A sum of squares for the Majorana–Hubbard model on a graph of six sites and seven bonds

The γᵢ are Hermitian, with γᵢγⱼ + γⱼγᵢ = 2δᵢⱼ, and act on 8 states, of both fermion parities. A string is a Hermitian product such as iγ₁γ₂, and squares to 1. Enclose the lowest eigenvalue E₀ of
  (a) H = −2iγ₁γ₂ − 2iγ₁γ₃ − 2iγ₂γ₄ − 2iγ₃γ₄ − 2iγ₃γ₅ − 2iγ₄γ₅ − 2iγ₅γ₆ − γ₁γ₂γ₃γ₄
  (b) H = −iγ₁γ₂ − 2iγ₁γ₃ − 2iγ₂γ₄ − 2iγ₃γ₄ − iγ₃γ₅ − iγ₄γ₅ − 2iγ₅γ₆ − γ₁γ₂γ₃γ₄

Bounds are rounded outwards (lower ones down, upper ones up). Unless stated otherwise, percentages come from the rounded numbers as printed.

(a) Giving each term its own lowest eigenvalue, E₀ ≥ −15. The aim is to write the energy as a constant plus squares A†A, whose means cannot be negative. Take
  A₁ = 4iγ₁γ₂ − 4iγ₂γ₄ + 4γ₁γ₂γ₃γ₄ + 4γ₁γ₄ + iγ₁γ₂γ₄γ₅
    A₁†A₁ = 65 − 32iγ₃γ₄ − 32iγ₂γ₄ − 32iγ₁γ₃ − 32iγ₁γ₂ − 8iγ₃γ₅ − 8iγ₂γ₅
  A₂ = 5 − 2iγ₃γ₅ − 2iγ₄γ₅ − 4γ₁γ₂γ₃γ₄
    A₂² = 49 − 20iγ₃γ₅ − 20iγ₄γ₅ − 40γ₁γ₂γ₃γ₄
  A₃ = γ₂ − 2γ₃ − 3γ₄ + 4γ₆ + 5iγ₅
    A₃†A₃ = 55 + 10iγ₂γ₅ − 20iγ₃γ₅ − 30iγ₄γ₅ − 40iγ₅γ₆
Let W = 5A₁†A₁ + 2A₂² + 4A₃†A₃, and compare it with the energy term by term:
operator | coefficient in W | in 80H
iγ₁γ₂ | 5·(−32) = −160 | −160
iγ₁γ₃ | 5·(−32) = −160 | −160
iγ₂γ₄ | 5·(−32) = −160 | −160
iγ₃γ₄ | 5·(−32) = −160 | −160
iγ₃γ₅ | 5·(−8) + 2·(−20) + 4·(−20) = −160 | −160
iγ₄γ₅ | 2·(−20) + 4·(−30) = −160 | −160
iγ₅γ₆ | 4·(−40) = −160 | −160
γ₁γ₂γ₃γ₄ | 2·(−40) = −80 | −80
iγ₂γ₅ | 5·(−8) + 4·10 = 0 | 0
1 | 5·65 + 2·49 + 4·55 = 643 | 0
So 80H = W − 643. As ⟨W⟩ ≥ 0, E₀ ≥ −8.0375.

For an upper bound, start from the state with iγ₁γ₃ = iγ₂γ₄ = iγ₅γ₆ = 1. With c = cos θ and s = sin θ, U = exp(iθG/2) has U†PU = cP + i·sPG if P anticommutes with G. Apply U in turn for
  G = iγ₂γ₅, c₁ = 12/13, s₁ = −5/13
  G = iγ₁γ₅, c₂ = 12/13, s₂ = −5/13
Only products of the fixed strings have nonzero means in the starting state, so ⟨iγ₁γ₂⟩ = ⟨iγ₃γ₄⟩ = 0, ⟨iγ₁γ₃⟩ = c₂ = 12/13, ⟨iγ₂γ₄⟩ = c₁ = 12/13, ⟨iγ₃γ₅⟩ = −s₂ = 5/13, ⟨iγ₄γ₅⟩ = −s₁c₂ = 60/169, ⟨iγ₅γ₆⟩ = ⟨γ₁γ₂γ₃γ₄⟩ = c₁c₂ = 144/169. This gives ⟨H⟩ = −2·(12/13) − 2·(12/13) − 2·(5/13) − 2·(60/169) − 2·(144/169) − 144/169 = −1306/169 ≤ −7.7278.

Hence −8.0375 ≤ E₀ ≤ −7.7278, a gap of 4.0% of the trial energy's depth below the spectrum's mean (at 0). Numerically (uncertified) E₀ ≈ −7.8641, so the lower bound has 56% of the slack. Of the unrounded lower bound's slack in the ground state, in shares rounded to add up, the squares in turn hold 39%, 14%, 47%.

(b) Term by term, E₀ ≥ −12. Take
  A₁ = 3 + iγ₁γ₃ − 4iγ₂γ₄ + 2γ₂γ₃ + γ₁γ₄ − γ₂γ₅
    A₁†A₁ = 32 + 6iγ₁γ₃ − 24iγ₂γ₄ − 12γ₁γ₂γ₃γ₄ − 12iγ₁γ₂ − 18iγ₃γ₄ − 8iγ₄γ₅ − 2γ₁γ₂γ₄γ₅
  A₂ = 2 + iγ₁γ₂ − 10iγ₄γ₅ − 3γ₃γ₄ − 10γ₄γ₆
    A₂†A₂ = 214 + 4iγ₁γ₂ − 40iγ₄γ₅ + 20γ₁γ₂γ₄γ₅ − 60iγ₃γ₅ − 200iγ₅γ₆
  A₃ = 5 − 5iγ₁γ₃ − iγ₃γ₅ − γ₁γ₄
    A₃†A₃ = 52 − 50iγ₁γ₃ − 10iγ₃γ₅ − 10iγ₃γ₄
Let W = 10A₁†A₁ + A₂†A₂ + 6A₃†A₃:
operator | in W | in 120H
iγ₁γ₂ | 10·(−12) + 4 = −116 | −120
iγ₁γ₃ | 10·6 + 6·(−50) = −240 | −240
iγ₂γ₄ | 10·(−24) = −240 | −240
iγ₃γ₄ | 10·(−18) + 6·(−10) = −240 | −240
iγ₃γ₅ | −60 + 6·(−10) = −120 | −120
iγ₄γ₅ | 10·(−8) − 40 = −120 | −120
iγ₅γ₆ | −200 | −240
γ₁γ₂γ₃γ₄ | 10·(−12) = −120 | −120
γ₁γ₂γ₄γ₅ | 10·(−2) + 20 = 0 | 0
1 | 10·32 + 214 + 6·52 = 846 | 0
So 120H = W − 846 − 4iγ₁γ₂ − 40iγ₅γ₆. As ⟨W⟩ ≥ 0 and no string's mean exceeds 1 in size, E₀ ≥ (−846 − 4 − 40)/120 = −89/12 ≥ −7.4167.

For an upper bound, start from the state with iγ₁γ₃ = iγ₂γ₄ = iγ₅γ₆ = 1. Apply U in turn for
  G = iγ₁γ₄, c₁ = 24/25, s₁ = −7/25
  G = iγ₂γ₅, c₂ = 40/41, s₂ = −9/41
  G = iγ₁γ₅, c₃ = 40/41, s₃ = −9/41
Then ⟨iγ₁γ₂⟩ = s₁c₂c₃ = −448/1681, ⟨iγ₁γ₃⟩ = c₁c₃ = 192/205, ⟨iγ₂γ₄⟩ = c₁c₂ = 192/205, ⟨iγ₃γ₄⟩ = −s₁ = 7/25, ⟨iγ₃γ₅⟩ = −c₁s₃ = 216/1025, ⟨iγ₄γ₅⟩ = −c₁s₂c₃ = 1728/8405, ⟨iγ₅γ₆⟩ = ⟨γ₁γ₂γ₃γ₄⟩ = c₂c₃ = 1600/1681. This gives ⟨H⟩ = 448/1681 − 2·(192/205) − 2·(192/205) − 2·(7/25) − 216/1025 − 1728/8405 − 2·(1600/1681) − 1600/1681 ≤ −7.3116.

Hence −7.4167 ≤ E₀ ≤ −7.3116, a gap of 1.4% of the trial energy's depth below the spectrum's mean (at 0). Numerically E₀ ≈ −7.3203, so the lower bound has 92% of the slack. The squares hold 22%, 16%, 5%, and the leftover terms 57%.